Boundary terms in a cluster bound for the ionic t–V model on a chain with four-rings and six sites per cell at n = 1/4

Spinless fermions move on an infinite one-dimensional lattice with sites A, B, C, D, E and F in each cell. Each cell's bonds, with the far end's cell offset in brackets, are of seven types:
  α: A–C
  β: A–E, E–A(1)
  γ: B–C
  δ: B–D, D–B(1)
  ζ: B–E, E–B(1)
  θ: D–F
  ι: E–F
Coordination numbers are 3 for A and D, 5 for B and E, and 2 for C and F.

  H = Σ_bonds [−t T_ij + V n_i n_j] + Σ_sites ε n_i,

with T_ij = c†_i c_j + h.c. and n_i = c†_i c_i. Here t = 1 and V = 6; ε = −2 on A, B and F; ε = 2 on C, D and E. There are n = 1/4 fermions per site, or 3/2 per cell, and e is the ground-state energy per site.

Take the cluster A0 B0 D0 E0 F0 A1 B1 C1 E1, with sites numbered 1 to 9 in that order. Sites are named by position, so B1 is site B of cell 1. Which equalities between the means of equivalent operators raise its lower bound on e most, starting from equal weights?

Bounds are rounded outwards (lower ones down, upper ones up). Gaps and percentages come from the printed numbers.

Averaging a ground state over the lattice's symmetries keeps its energy and gives equivalent terms equal means. So if a cluster operator h has the same total coefficient, for each type of term, as one cell of H − μ Σ n_i, then 6e − 1.5μ = ⟨h⟩, which is at least the lowest level λ of h over all sectors of particle number. Each bound has its own best μ, and a cluster's means refer to a mixture of the lowest states of h with the right density. The cluster has the bonds α 68, β 14 46 69, γ 78, δ 23 37, ζ 24 47 79, θ 35, ι 45. Equal weights give
  h = −(T_23 + T_35 + T_37 + T_45 + T_68 + T_78) − (2/3)(T_14 + T_24 + T_46 + T_47 + T_69 + T_79) + 6(n_2 n_3 + n_3 n_5 + n_3 n_7 + n_4 n_5 + n_6 n_8 + n_7 n_8) + 4(n_1 n_4 + n_2 n_4 + n_4 n_6 + n_4 n_7 + n_6 n_9 + n_7 n_9) − (n_1 + n_2 + n_6 + n_7) + 2(n_3 + n_8) + (n_4 + n_9) − 2 n_5 − μ[0.5(n_1 + n_2 + n_4 + n_6 + n_7 + n_9) + (n_3 + n_5 + n_8)],
and e ≥ −0.7497 at μ ≈ −1.81. The largest sector has 126 states. Some of the means that should agree are (uncertified)
  n_1 0.371, n_6 0.584;
  n_4 0.043, n_9 0.097;
  T_14 0.099, T_46 0.089, T_69 0.463;
  n_1 n_4 0.006, n_4 n_6 0.019, n_6 n_9 0.0002;
  T_23 0.293, T_37 0.164;
  T_24 0.185, T_47 0.155, T_79 0.302.

Upper bounds come from trial states. Uncorrelated sites, filled at random so as to minimize just the on-site terms, have energy −0.5. A Hartree–Fock state in a quadrupled cell (densities that differ by up to 0.64 on equivalent sites) gives e ≤ −0.6682. A matrix-product state of bond dimension 16 gives e ≤ −0.6836. Large domains of trial states with densities 1/6 and 1/3 give e ≤ −0.6872. A gap is the distance from a lower bound to −0.6872, relative to the energy −0.5 + 0.6872 = 0.1872 gained over the uncorrelated sites.

If operators O₁ and O₂ are equivalent in the lattice, a multiple of O₁ − O₂ may be added to h, and the best one forces ⟨O₁⟩ = ⟨O₂⟩. For the five types of operator whose means disagree most, among simple ones on up to three orbitals, imposing just the most violated relation gives
  T_67 − T_12, with mean 0.586: e ≥ −0.7385;
  T_25 − T_57, with mean 0.506: e ≥ −0.7400;
  T_15 − T_56, with mean 0.419: e ≥ −0.7453;
  n_5 T_67 − n_5 T_12, with mean 0.415: e ≥ −0.7391;
  T_69 − T_46, with mean 0.374: e ≥ −0.7303.
Each step below makes such trials and keeps the best, reoptimizing all coefficients. An arrow is a translation, and ~ another symmetry.
step | O₁ | O₂ | their sites | ⟨O₁⟩, ⟨O₂⟩ before | both after | lower bound | its rise as a share of the starting gap
1 | T_69 | T_46 | A1 E1 ~ E0 A1 | 0.463, 0.089 | 0.209 | −0.7303 | 31%
2 | T_67 | T_12 | A1 B1 → A0 B0 | 0.609, −0.012 | 0.441 | −0.7226 | 12%
3 | n_4 | n_9 | E0 → E1 | 0.073, 0.022 | 0.040 | −0.7171 | 8.8%
4 | n_6 T_25 | n_1 T_57 | A1 B0 F0 ~ A0 F0 B1 | 0.446, 0.182 | 0.316 | −0.7159 | 1.9%
5 | n_7 | n_2 | B1 → B0 | 0.365, 0.272 | 0.324 | −0.7152 | 1.1%
6 | T_79 | T_24 | B1 E1 → B0 E0 | 0.209, 0.152 | 0.168 | −0.7138 | 2.2%
7 | n_6 T_47 | n_6 T_79 | A1 E0 B1 ~ A1 B1 E1 | 0.060, 0.024 | 0.044 | −0.7127 | 1.8%
8 | T_25 | T_57 | B0 F0 ~ F0 B1 | 0.580, 0.482 | 0.540 | −0.7113 | 2.2%
9 | T_69 | T_14 | A1 E1 → A0 E0 | 0.190, 0.125 | 0.161 | −0.7100 | 2.1%
10 | n_5 T_12 | n_5 T_67 | F0 A0 B0 ~ F0 A1 B1 | 0.185, 0.160 | 0.162 | −0.7099 | 0.2%
11 | n_2 T_14 | n_7 T_69 | B0 A0 E0 → B1 A1 E1 | 0.022, 0.003 | 0.014 | −0.7096 | 0.5%
12 | n_1 n_5 | n_5 n_6 | A0 F0 ~ F0 A1 | 0.255, 0.241 | 0.246 | −0.7095 | 0.2%

At step 3 the largest mismatch, 0.083 between T_47 and T_79, would have gained 0.0022, against 0.0055 for the one kept. Steps 2, 4, 7, 8, 10, 11 and 12 bring in operators that h did not contain. Rounded to three decimals, the final certificate, at μ = −1.864, adds to h
  0.417(T_69 − T_46) + 0.011(T_67 − T_12) + 2.134(n_4 − n_9) − 0.003(n_6 T_25 − n_1 T_57) + 0.13(n_7 − n_2) + 0.39(T_79 − T_24) + 0.423(n_6 T_47 − n_6 T_79) + 0.191(T_25 − T_57) + 0.28(T_69 − T_14) + 0.054(n_5 T_12 − n_5 T_67) + 0.198(n_2 T_14 − n_7 T_69) + 0.052(n_1 n_5 − n_5 n_6).
With 0, 1, 2, … fermions the lowest levels are about 0.00, −1.461, −1.461, −1.461, −1.447, −1.10, 6.67, 22.74, 44.84, 71.18. The proved minimum gives e ≥ [−1.4612 − 1.864 × 1.5]/6 ≥ −0.7096. A separate certificate, not shown, has less rounded coefficients, and its own minimum over all particle numbers gives −0.7095.

Optimizing the weights of H's terms imposes 13 relations and gives −0.7077. Whole families add to that:
family | more relations | lower bound | share of that gap closed
+ n_k T_ij | 60 | −0.7050 | 13%
+ T_ij | 6 | −0.7065 | 5.9%
+ n_k n_i n_j | 17 | −0.7066 | 5.4%
+ n_i n_j | 6 | −0.7069 | 3.9%
+ the families on up to two orbitals together | 12 | −0.7060 | 8.3%
+ the families on up to three orbitals together | 89 | −0.7047 | 15%
The single families' largest mismatches at the optimized weights are n_6 T_15 −0.062 against n_1 T_56 −0.144; T_67 0.424 against T_12 0.321; n_1 n_2 n_7 0.027 against n_2 n_6 n_7 0.009; n_1 n_2 0.170 against n_6 n_7 0.149.
The last row took 4 s from a warm start, and the twelve chosen relations reach 89% of its gain over their starting point.

The gap 0.0175 of the best bound splits among the terms of H by the difference of their uncertified means:
term | coefficient per site | mean in the bound | in the best trial state | part of the gap
n_i on A | −1/3 | 0.65394 | 0.47881 | 0.0584
n_i on B | −1/3 | 0.28018 | 0.30447 | −0.0081
n_i on C | 1/3 | 0.05077 | 0.04988 | −0.0003
n_i on D | 1/3 | 0.09277 | 0.05758 | −0.0117
n_i on E | 1/3 | 0.03984 | 0.04879 | 0.0030
n_i on F | −1/3 | 0.38250 | 0.56046 | −0.0593
T_ij on α bonds | −1/6 | 0.33939 | 0.28932 | 0.0083
n_i n_j on α bonds | 1 | 0.00114 | 0.00065 | −0.0005
T_ij on β bonds | −1/3 | 0.14327 | 0.13758 | 0.0019
n_i n_j on β bonds | 2 | 0.00833 | 0.00568 | −0.0053
T_ij on γ bonds | −1/6 | 0.15857 | 0.19984 | −0.0069
n_i n_j on γ bonds | 1 | 0.00229 | 0.00125 | −0.0010
T_ij on δ bonds | −1/3 | 0.27932 | 0.17264 | 0.0356
n_i n_j on δ bonds | 2 | 0.00141 | 0.00296 | 0.0031
T_ij on ζ bonds | −1/3 | 0.15219 | 0.16175 | −0.0032
n_i n_j on ζ bonds | 2 | 0.00204 | 0.00296 | 0.0018
T_ij on θ bonds | −1/6 | 0.35983 | 0.31369 | 0.0077
n_i n_j on θ bonds | 1 | 0.00036 | 0.00183 | 0.0015
T_ij on ι bonds | −1/6 | 0.14403 | 0.19736 | −0.0089
n_i n_j on ι bonds | 1 | 0.00431 | 0.00567 | 0.0014

Result: −0.7047 ≤ e ≤ −0.6872, a gap of 9.3%. The lower bound comes from adding the families on up to three orbitals together, by a separate certificate that is not shown. The best single-domain mean-field energy found, −0.6682, is too high by 0.0190 to 0.0365.